The double occupancy of H in phosphine from energy bounds alone

Phosphine, PH₃, has three equal bonds from P, spaced evenly about the z axis at the polar angle ∠HPz, one of them in the yz plane. It has P–H = 1.43 Å and ∠HPz = 57°. Ĥ is the Coulomb Hamiltonian of 8 electrons (10 more are frozen) in 7 orbitals: 4a₁² 2e⁴ 5a₁² of Hartree–Fock (RHF) in cc-pVDZ, and the 3 virtual combinations closest to the STO-3G space. Its rounded integrals define a finite-basis problem, not the continuum one. Energies are in mEh, with totals counted from E(RHF) = −342.470 Eh. The Fock levels are 4a₁ −853 (63% on P), 2e −515 (59% on H), 5a₁ −387 (86% on P), 3e 392 (59% on P) and 6a₁ 528 (51% on P). Percentages are uncertified weights of orbitals on sets of like atoms and, below, of vectors in excitations i → a of the RHF determinant (only the largest are listed).

ψ is the lowest of 260 ¹A′ states (in Cs), and A is the double occupancy of H, n↑n↓ in its atomic 1s orbital, averaged over the 3 such atoms. Operators are projected on these states. Atomic orbitals are the valence STO-3G functions, projected on the active orbitals and Löwdin-orthogonalized. Enclose ⟨A⟩ in ψ from the concavity of the lowest energy of Ĥ + λA, using a sharp floor under the second level and these trial states, found anew at each λ in fixed orbitals: Ritz vectors in the Hartree–Fock determinant's Krylov spaces. Bounds are rounded outwards. Widths are taken from the printed bounds; other table entries, intermediate steps and diagnostics use unrounded values.

As exceptions, the worked example's bounds on ⟨A⟩, its δ, each λ* and ratios quoted in the text come from the printed numbers. The Ritz bound U is rounded up, and Temple's L down.

The RHF value is 0.311. A's spectrum lies between A₋ = 0 and A₊ = 1. With ψ as a trial state, the lowest ¹A′ level of Ĥ + λ(A − 0.31) obeys E₀(λ) ≤ E₀(0) + λ(⟨A⟩ − 0.31). So ⟨A⟩ is enclosed by a Ritz bound U ≥ E₀(0) and Temple's L = E − σ²/(β − E) ≤ E₀(±λ), where E and σ are a trial state's mean energy and spread. β is the second level (at λ = 0, 88% 5a₁ → 3e) rounded down, and is proved by an untimed Cholesky factorization after lifting the lowest state. λ is in mEh.

Krylov 4 (4 functions) has U = −47.270. At λ = 50, L = −49.9441 − 12.348²/(424 + 49.9441) ≈ −50.266, so ⟨A⟩ ≥ 0.31 + (−50.266 + 47.270)/50 ≈ 0.250. At λ = −50, L = −44.9317 − 11.129²/(428 + 44.9317) ≈ −45.194, so ⟨A⟩ ≤ 0.31 + (−47.270 + 45.194)/50 ≈ 0.269.
λ | E | σ | β | L | ⟨A⟩
−200 | −40.004 | 11.9 | 431 | −40.303 | ≤ 0.276
−100 | −42.936 | 11.0 | 429 | −43.192 | ≤ 0.270
−50 | −44.932 | 11.1 | 428 | −45.194 | ≤ 0.269
−20 | −46.294 | 11.4 | 427 | −46.568 | ≤ 0.275
−10 | −46.775 | 11.5 | 427 | −47.054 | ≤ 0.289
0 | −47.270 | 11.6 | 426 | −47.555 | –
10 | −47.778 | 11.7 | 426 | −48.069 | ≥ 0.230
20 | −48.300 | 11.9 | 426 | −48.598 | ≥ 0.243
50 | −49.944 | 12.3 | 424 | −50.266 | ≥ 0.250
100 | −52.946 | 13.3 | 422 | −53.318 | ≥ 0.249
200 | −59.906 | 15.5 | 416 | −60.411 | ≥ 0.244

Summed over excited states, the uncertified curvature −E₀″(0) is χ = 2×0.164²/700 (78% 2e → 3e) + 2×0.0716²/982 (34% 5a₁² → 3e²) + 2×0.113²/1008 (48% 4a₁ → 6a₁) + 2×0.0618²/1502 (35% 2e² 5a₁ → 3e² 6a₁) + … ≈ 0.000136. If the uncertainty δ = U − L(0) = 0.285 and χ stayed constant, ±λ would give a width of 2δ/λ + χλ, which is least, 0.018, at λ* = √(0.570/0.000136) ≈ 65. Of the actual 0.019, rounding aside, about 44% comes from the errors of L, 37% from curvature and the rest from the error of U. Upper bounds E cannot replace L: doing so at λ = ±2 would claim [0.259718, 0.259986], and miss the true 0.259653.

For each trial space, trying round λ in a range set by λ*, the excitation gap and A's spread, and with the width in units of 0.0509, the distance from RHF's 0.3106 to the uncertified true 0.2597:
trial | dimension | ms each | δ | λ* | best λ tried | lower | upper | width
RHF | 1 | <0.1 | 150 | 1500 | 500, −1000 | A₋ | 0.50 | 9.8
Krylov 2 | 2 | 0.2 | 13 | 440 | ±500 | 0.17 | 0.33 | 3.1
Krylov 4 | 4 | 0.2 | 0.28 | 65 | ±50 | 0.250 | 0.269 | 0.37
Krylov 6 | 6 | 0.3 | 0.022 | 18 | ±20 | 0.2571 | 0.2621 | 0.098
Krylov 8 | 8 | 0.4 | 0.0011 | 4.0 | ±5 | 0.2590 | 0.2603 | 0.026

From Krylov 4 to Krylov 8, δ shrinks 250-fold and the width 15-fold. The RHF value, 0.31062, is first excluded by Krylov 4, and Krylov 8 proves that correlation in this space lowers ⟨A⟩ by 0.0503 to 0.0517.

Varying P–H, with new orbitals but λ kept near its best value above, Krylov 8 gives:
P–H | RHF value | β − U | δ | λ | lower | upper
1.20 Å | 0.309 | 579 | 0.00045 | ±2 | 0.27141 | 0.27210
1.43 Å | 0.311 | 473 | 0.0011 | ±5 | 0.2590 | 0.2603
1.70 Å | 0.313 | 366 | 0.0043 | ±10 | 0.2395 | 0.2421
1.90 Å | 0.315 | 298 | 0.010 | ±10 | 0.2205 | 0.2244
2.30 Å | 0.313 | 190 | 0.067 | ±20 | 0.170 | 0.181

So ⟨A⟩ falls at each step from 1.20 Å to 2.30 Å.